Density-matrix conditions for calicene in the Pariser–Parr–Pople model

The molecule is C₈H₆, with the SMILES C1=CC(=C2C=C2)C=C1. Its eight carbons, numbered in that order, have one π orbital each, and the nine bonds are 1–2–3–4–5–6, 7–8, 1–8, 3–7 and 4–6. The Hamiltonian is H = −t Σ hᵢⱼ + U Σ nᵢ↑nᵢ↓ + Σ Vᵢⱼ(nᵢ − 1)(nⱼ − 1), where hᵢⱼ = Σσ (c†ᵢσ cⱼσ + h.c.) hops along a bond. Here t = 2.4 eV and U = 11.26 eV. The geometry is idealized as flat, with bonds of 1.4 Å, regular rings and radial bonds from the rings; 2–3–4–5 is trans. The last sum has each pair of atoms once. At r Å apart, Vᵢⱼ is Ohno's form U/√(1 + (Ur/14.4)²) rounded to 0.01 eV, which at the shortest distances gives 7.59 eV at 1.40 Å, 5.54 eV at 2.265 Å and 5.14 eV at 2.49 Å.

We bound E₀, the lowest energy of this finite lattice model with eight π electrons and any spin, by minimizing ⟨H⟩ under conditions that every two-electron density matrix obeys. The dual solutions are verified in interval arithmetic.

Bounds are rounded outwards (lower ones down, upper ones up). Gaps, gains and their percentages come from the printed numbers.

The Hückel levels are −5.662, −4.358, −1.624, −1.483, 2.091, 2.400, 3.883 and 4.752 eV, so eight free electrons close a shell below a gap of 3.574 eV. The best determinant found gives E₀ ≤ −16.830 eV and a Lanczos vector of spin 0 over 4900 determinants gives E₀ ≤ −17.865 eV, a correlation energy of 1.035 eV.

Averaged over spin rotations and the symmetry (1↔8, 2↔7, 5↔6), the one- and two-electron density matrices have 583 distinct entries, which fix ⟨H⟩ and are tied by ⟨Σnᵢ⟩ = 8 and ⟨c†c(Σnᵢ − 8)⟩ = 0. Condition D asks for ⟨A†A⟩ ≥ 0 for every combination A of products cc, which gives blocks of 36 singlet and 28 triplet pairs. Alone, it lets all 28 electron pairs take the ground state of two electrons with the one-body terms divided by 7, after the products of charges are expanded. That energy is at least −8.2212 eV for a singlet and −8.2208 eV for a triplet, so E₀ ≥ 149.69 + 28×(−8.2212) = −80.5036 eV. This puts 4.15 electrons in one orbital.

Q does the same for c†c†, and G for c†c less a constant, with 64 charge and 64 spin operators. T1 and T2 ask for ⟨A†A + AA†⟩ ≥ 0 with A made of ccc or of c†cc, in which three-electron terms cancel; T2 has 512 spin-½ and 224 spin-3/2 operators. Symmetry splits the blocks further.

conditions | largest block | seconds | E₀ ≥ | gap/correlation energy
DQ | 21 | 0.5 | −35.521 | 1706%
DG | 34 | 1.5 | −18.177 | 30%
DQG | 34 | 1.8 | −18.082 | 21%
DQG + T1 | 85 | 5.3 | −17.924 | 5.7%
DQG + T2 terms within a bond | 35 | 1.9 | −18.082 | 21%
DQG + T2 terms on any two atoms | 92 | 3.1 | −18.060 | 19%
DQG + T1 + T2 | 260 | 47 | −17.891 | 2.5%

The optima found violate the missing conditions by these lowest eigenvalues, for A with a unit vector of coefficients over distinct products of spin orbitals.

optimum | Q (singlet, triplet) | G (charge, spin) | T1 (spin ½, 3/2) | T2 (spin ½, 3/2)
D | −3.0, −3.0 | −12, −12 | −3.0, −3.0 | −12, −12
DQ | imposed | −3.0, −1.9 | −0.50, −0.50 | −3.0, −1.9
DG | −0.046, −0.0041 | imposed | −0.046, −0.016 | −0.057, −0.020
DQG | imposed | imposed | −0.013, −0.011 | −0.022, −0.012
DQG + T1 | imposed | imposed | imposed | −0.0036, −0.0021

A most violated T2 operator at the DQG optimum has 1%, 63% and 36% of its weight on one, two and three atoms. Of the 0.191 eV that T1 and T2 gain together, T1 alone brings 83% and T2 within bonds 0%. Taking one block out of DQG lowers its unrounded bound (in eV) by 15.178 for G's charge block, 0.329 for G's spin block, 0.099 for D's singlets, 0.086 for Q's singlets and 0.021 for D's triplets, and by under 0.001 for Q's triplets. Some of the uncertified optimal moments compare with the symmetry-averaged trial state's as follows.

moment | DQ | DQG | all five | trial state
⟨n₁⟩ | 1.000 | 1.046 | 1.042 | 1.042
⟨n₂⟩ | 1.000 | 1.080 | 1.083 | 1.084
⟨n₃⟩ | 1.000 | 1.099 | 1.094 | 1.095
⟨n₄⟩ | 1.000 | 0.900 | 0.912 | 0.910
⟨n₅⟩ | 1.000 | 0.875 | 0.872 | 0.872
⟨n₁↑n₁↓⟩ | 0.000 | 0.203 | 0.213 | 0.215
⟨n₂↑n₂↓⟩ | 0.000 | 0.221 | 0.233 | 0.235
⟨n₃↑n₃↓⟩ | 0.000 | 0.245 | 0.262 | 0.265
⟨n₄↑n₄↓⟩ | 0.000 | 0.138 | 0.164 | 0.164
⟨n₅↑n₅↓⟩ | 0.000 | 0.122 | 0.128 | 0.129
⟨h₁₂⟩ | 0.000 | 1.487 | 1.539 | 1.549
⟨h₁₈⟩ | 0.000 | 0.950 | 0.923 | 0.921
⟨h₂₃⟩ | 0.000 | 0.845 | 0.812 | 0.806
⟨h₃₄⟩ | 0.000 | 1.312 | 1.385 | 1.395
⟨h₄₅⟩ | 0.000 | 0.764 | 0.738 | 0.737
⟨S₁·S₂⟩ | 0.000 | −0.327 | −0.329 | −0.330
⟨S₁·S₈⟩ | 0.000 | −0.138 | −0.115 | −0.112
⟨S₂·S₃⟩ | 0.000 | −0.108 | −0.080 | −0.076
⟨S₃·S₄⟩ | 0.000 | −0.259 | −0.255 | −0.254
natural occupation 3 | 1.000 | 1.894 | 1.927 | 1.935
natural occupation 4 | 1.000 | 1.891 | 1.909 | 1.915
natural occupation 5 | 1.000 | 0.124 | 0.102 | 0.094
natural occupation 6 | 1.000 | 0.073 | 0.044 | 0.041

As the electron number N varies, the first three rungs give these lower bounds.

N | best determinant | trial spin | E₀ ≤ | DQ | DG | DQG | last gap/correlation energy
6 | −15.697 | 1 | −16.283 | −23.638 | −16.676 | −16.608 | 55%
7 | −19.600 | 1/2 | −20.302 | −32.841 | −20.756 | −20.648 | 49%
8 | −16.830 | 0 | −17.865 | −35.521 | −18.177 | −18.082 | 21%
9 | −7.960 | 1/2 | −8.664 | −21.614 | −9.134 | −8.922 | 37%
10 | 7.849 | 1 | 7.309 | −0.742 | 6.690 | 7.134 | 32%